Weighted cluster bounds for the attractive Hubbard model on the diamond chain at n = 1

Spin-½ electrons move on an infinite one-dimensional lattice with sites A, B and C in each cell. Each cell's bonds, with the far end's cell offset in brackets, are A–B, A–C, B–A(1), C–A(1). Coordination numbers are 4 for A, and 2 for B and C.

  H = −Σ_bonds t T_ij + Σ_sites (U/2) q_i²,

with T_ij = Σ_σ (c†_iσ c_jσ + h.c.) and q_i = n_i − 1. Here t = 1 and U = −2. There is n = 1 electron per site, and e is the ground-state energy per site. How well do clusters of 2 to 8 sites, and stars, bound e from below?

Bounds are rounded outwards (lower ones down, upper ones up), and levels are rounded down unless marked “about”. Unless stated otherwise, gaps and percentages come from the printed numbers.

Single bonds. Sharing each site's terms equally among its bonds writes H as a sum of two-site operators h.
  4 per cell (1 = A, 2 = B): h = −T_12 − 0.25 q_1² − 0.5 q_2². Its covalent and even ionic singlets form [[0, −2], [−2, −0.75]]. With N = 0 to 4 electrons the lowest levels are −0.75, −0.375 − 0.125√65 ≥ −1.3828, −0.375 − 0.125√265 ≥ −2.4099, −0.375 − 0.125√65 ≥ −1.3828 and −0.75.
The minima add, so e ≥ 4 × (−2.4099)/3 = −3.2132.

Stars. Give each site its own terms and half of each of its bonds. Its neighbours then enter through a single orbital 2, with hopping ½√(Σt²).
  A: Σt² = 4 × 1², so h = −T_12 − q_1², with lowest levels −1, −0.5 − 0.5√5 ≥ −1.6181, −0.5 − 0.5√17 ≥ −2.5616, −0.5 − 0.5√5 ≥ −1.6181 and −1 for N = 0 to 4.
  B and C: Σt² = 2 × 1², so h = −√0.5 T_12 − q_1², with lowest levels −1, −0.5 − 0.5√3 ≥ −1.3661, −2, −0.5 − 0.5√3 ≥ −1.3661 and −1 for N = 0 to 4.
So e ≥ [−2.5616 + 2 × (−2.0000)]/3 = −2.1872.

Upper bounds come from trial states. Uncorrelated sites, filled at random so as to minimize just the on-site terms, have energy −1. A BCS state (on-site pair amplitudes up to 0.34) gives e ≤ −1.8237. Matrix-product states of bond dimension 16, 40 and 100 give e ≤ −1.8290, −1.8455 and −1.8494. A gap is the distance from a lower bound to −1.8494, relative to the energy −1 + 1.8494 = 0.8494 gained over the uncorrelated sites.

Anderson's clusters. Averaging a ground state over the lattice's symmetries keeps its energy and gives equivalent terms equal means. The equivalent sites are B ~ C. So if a cluster operator h has the same total coefficient, for each type of term, as one cell of H, then 3e = ⟨h⟩, which is at least the lowest level λ of h over all sectors of particle number and Sᶻ. Particle–hole symmetry makes a chemical potential unnecessary. A cluster's means refer to the lowest state of h, or to a mixture if there are several. The table gives the lower bound on e when each total is shared equally, and when the shares are optimized. Sites are named by position, so B1 is site B of cell 1.
row | sites | shape | bonds | largest sector | equal weights | optimized | gap | seconds
(a) | A0 B0 C0 | path | 2 | 9 | −2.5091 | −2.5091 | 78% | <0.1
(b) | A0 B0 A1 | path | 2 | 9 | −2.4715 | −2.4715 | 73% | <0.1
(c) | A0 B0 C0 A1 | 4-ring | 4 | 36 | −2.0231 | −2.0231 | 20% | <0.1
(d) | A0 B0 C0 A1 B1 | 4-ring, one dangling site | 5 | 100 | −2.1086 | −1.9968 | 17% | 0.2
(e) | A0 B0 C0 A1 B1 C1 | 4-ring, two dangling sites | 6 | 400 | −2.0460 | −1.9704 | 14% | 0.4
(f) | A0 B0 C0 A1 B1 C1 A2 | two 4-rings | 8 | 1225 | −1.9546 | −1.9039 | 6.4% | 0.8
(g) | A0 B0 C0 A1 B1 C1 A2 B2 | two 4-rings, one dangling site | 9 | 4900 | −1.9890 | −1.9037 | 6.4% | 5
With equal weights (d), (e) and (g) each lose to some smaller cluster. Optimized, (f) with 7 sites beats every equal-weight row.

Number the sites as listed, from 1. Row (d) has bonds 12 13 24 34 45. Its optimized weights round to
  h = −1.83(T_12 + T_13)/2 − 2.03(T_24 + T_34)/2 − 0.14 T_45 − 0.33 q_1² − 0.67 q_4² − 2.03(q_2² + q_3²)/2 + 0.03 q_5².
With 0, 1, 2, … electrons the lowest levels are about −3.00, −4.20, −5.85, −5.91, −5.991, −5.987, −5.991, −5.91, −5.85, −4.20, −3.00. The proved minimum gives e ≥ −5.9907/3 = −1.9969. A separate certificate, not shown, has less rounded coefficients, and its own minimum over all particle numbers gives −1.9968.

Row (e) has bonds 12 13 24 34 45 46. Its optimized weights round to
  h = −1.34(T_12 + T_13)/2 − 2(T_24 + T_34)/2 − 0.66(T_45 + T_46)/2 − 0.2 q_1² − 0.8 q_4² − 1.85(q_2² + q_3²)/2 − 0.15(q_5² + q_6²)/2.
The levels are about −3.00, −4.03, −5.53, −5.66, −5.911, −5.868, −5.911, −5.868, −5.911, −5.66, −5.53, −4.03, −3.00. The proved minimum gives e ≥ −5.9110/3 ≥ −1.9704.

Row (g) has bonds 12 13 24 34 45 46 57 67 78. In its certificate, h is the sum over rows of the coefficient times the average of the operators.
operators | equal share | mean at equal shares (uncertified) | optimized coefficient, rounded
T_ij, total −4:
  T_12, T_13 | 2/9 | 1.15 | −0.62
  T_24, T_34 | 2/9 | 0.69 | −1.36
  T_45, T_46 | 2/9 | 1.01 | −1.37
  T_57, T_67 | 2/9 | 0.76 | −0.64
  T_78 | 1/9 | 1.54 | −0.01
q_i² on A, total −1:
  q_1² | 1/3 | 0.64 | 0.03
  q_4² | 1/3 | 0.60 | −1.04
  q_7² | 1/3 | 0.61 | 0.01
q_i² on B and C, total −2:
  q_2², q_3² | 2/5 | 0.73 | −0.99
  q_5², q_6² | 2/5 | 0.74 | −1.01
  q_8² | 1/5 | 0.70 | 0
The levels are about −3.00, −3.78, −5.03, −5.34, −5.690, −5.699, −5.711, −5.709, −5.711, −5.709, −5.711, −5.699, −5.690, −5.34, −5.03, −3.78, −3.00. The proved minimum gives e ≥ −5.7110/3 ≥ −1.9037. Equal weights let ⟨T_78⟩ exceed ⟨T_24⟩ by 0.85, and the optimum brings both to about 0.90. Site 8 ends up nearly unused.

Reweighting (g) gains 0.0853, or 61% of its gap at equal weights. By the unrounded bounds of separate runs, reweighting only T_ij gives 57% of that gain and only q_i² gives 2%.

The gap 0.0543 of (g) splits among the terms of H by the difference of their uncertified means:
term | coefficient per site | mean in the bound | in the best trial state | part of the gap
T_ij | −4/3 | 0.899 | 0.853 | 0.061
q_i² on A | −1/3 | 0.629 | 0.618 | 0.004
q_i² on B and C | −2/3 | 0.743 | 0.760 | −0.011

Result: −1.9037 ≤ e ≤ −1.8494, a gap of 6.4%. The lower bound comes from row (g), as worked above. The best mean-field energy found, −1.8237, is too high by 0.0257 to 0.0800.